Casimir inequalities for the spin-½ Heisenberg dimerized J₁–J₂ chain

Each cell n ∈ ℤ has spins aₙ and bₙ of length ½ (ħ = 1), and

H = Σₙ [−4 aₙ·bₙ + 4 bₙ·aₙ₊₁ + 3 (aₙ·aₙ₊₁ + bₙ·bₙ₊₁)].

Bound the ground-state energy per cell, e, in exact rationals by adding angular momenta.

Bounds and percentage ranges are rounded outwards (lower ends down, upper ends up). The gap and percentages come from the printed bounds.

Averaged over n, let x = ⟨aₙ·bₙ⟩, y = ⟨bₙ·aₙ₊₁⟩ and z = ⟨aₙ·aₙ₊₁ + bₙ·bₙ₊₁⟩/2, so that e = −4x + 4y + 6z. A block here is two groups of spins, with one coupling inside each and one between them. The pairs in a group of total length A add up to [A(A + 1) − Σs(s + 1)]/2, and groups of lengths A ≥ B have a scalar product in [−B(A + 1), AB]. A block's lowest level, averaged over its images under the lattice's symmetries, is a linear inequality on the means, and a linear program combines these.

Single bonds give x ≤ 1/4, y ≥ −3/4 and z ≥ −3/4, so e ≥ −1 − 3 − 9/2 = −17/2 = −8.5.

Blocks of three spins:
- a₂·(a₁ + b₁) ≥ −½×(1 + 1), so y + z ≥ −1 (the last optimum had −3/2).
- a₂·(a₁ + a₃) ≥ −½×(1 + 1), so z ≥ −1/2 (was −3/4).
Then e = −4x + 4(y + z) + 2z ≥ −1 − 4 − 1 = −6. An optimal point is x = 1/4, y = −1/2, z = −1/2.

Blocks of four spins:
- a₂·(a₁ + b₁ + a₃) ≥ −½×(3/2 + 1), so y + 2z ≥ −5/4 (was −3/2).
Then e = −4x + 2(y + z) + 2(y + 2z) ≥ −1 − 2 − 5/2 = −11/2 = −5.5. An optimal point is x = 1/4, y = −3/4, z = −1/4. Such blocks of five or six gain nothing in x, y and z alone.

All two-group blocks of up to six among seven consecutive spins (ordered a₁, b₁, a₂, …), with 9 unknowns, stay at −11/2.

From above, take products of blocks in which two groups at full length are coupled to their least total spin. The projection theorem gives the moments, and a bond between blocks has their product. Periods of 1, 2, 3 and 4 cells were searched.
- Single spins, repeated every two cells: point a₁, b₁ up and a₂, b₂ down. Then x = 1/4, y = −1/4 and z = −1/4, so e ≤ −7/2 = −3.5.
- Pairs: nothing lower was found.
- Up to four spins, repeated every two cells: couple b₁ + a₃ (spin 1) with a₂ + b₂ (spin 1) to a singlet, so that, for example, ⟨b₁·a₂⟩ = −1/2. Then x = (0 + 1/4)/2 = 1/8, y = −1/2 and z = (2×0 − 2×1/2)/4 = −1/4, so e ≤ −4.

Numerically, weighted clusters of 13 spins certify e ≥ −4.859 (7 s for the best cluster tried), and a matrix-product state of bond dimension 32 certifies e ≤ −4.830 (0.7 s). The gap between the rational bounds −11/2 and −4 is 1.50, about 31% of |e| ≈ 4.830. By the numerical bounds, the rational lower bound's own error is 42 to 45% of that gap.

The matrix-product state has x = 0.2253, y = −0.4906 and z = −0.3277 (uncertified). Its excess over −11/2 is the sum of each inequality's slack times its multiplier:

inequality | slack | multiplier | product
x ≤ 1/4 | 0.0247 | 4 | 0.0988
y + z ≥ −1 | 0.1817 | 2 | 0.3634
y + 2z ≥ −5/4 | 0.1040 | 2 | 0.2080

These products, from the rounded means, add up to 0.6702.

With coupling J on the z bonds, e = −4x + 4y + 2Jz. The inequalities above give:

J | optimal x, y, z | e ≥
0 to 4 | 1/4, −3/4, −1/4 | −4 − (1/2)J
4 to 16 | 1/4, −1/4, −1/2 | −2 − J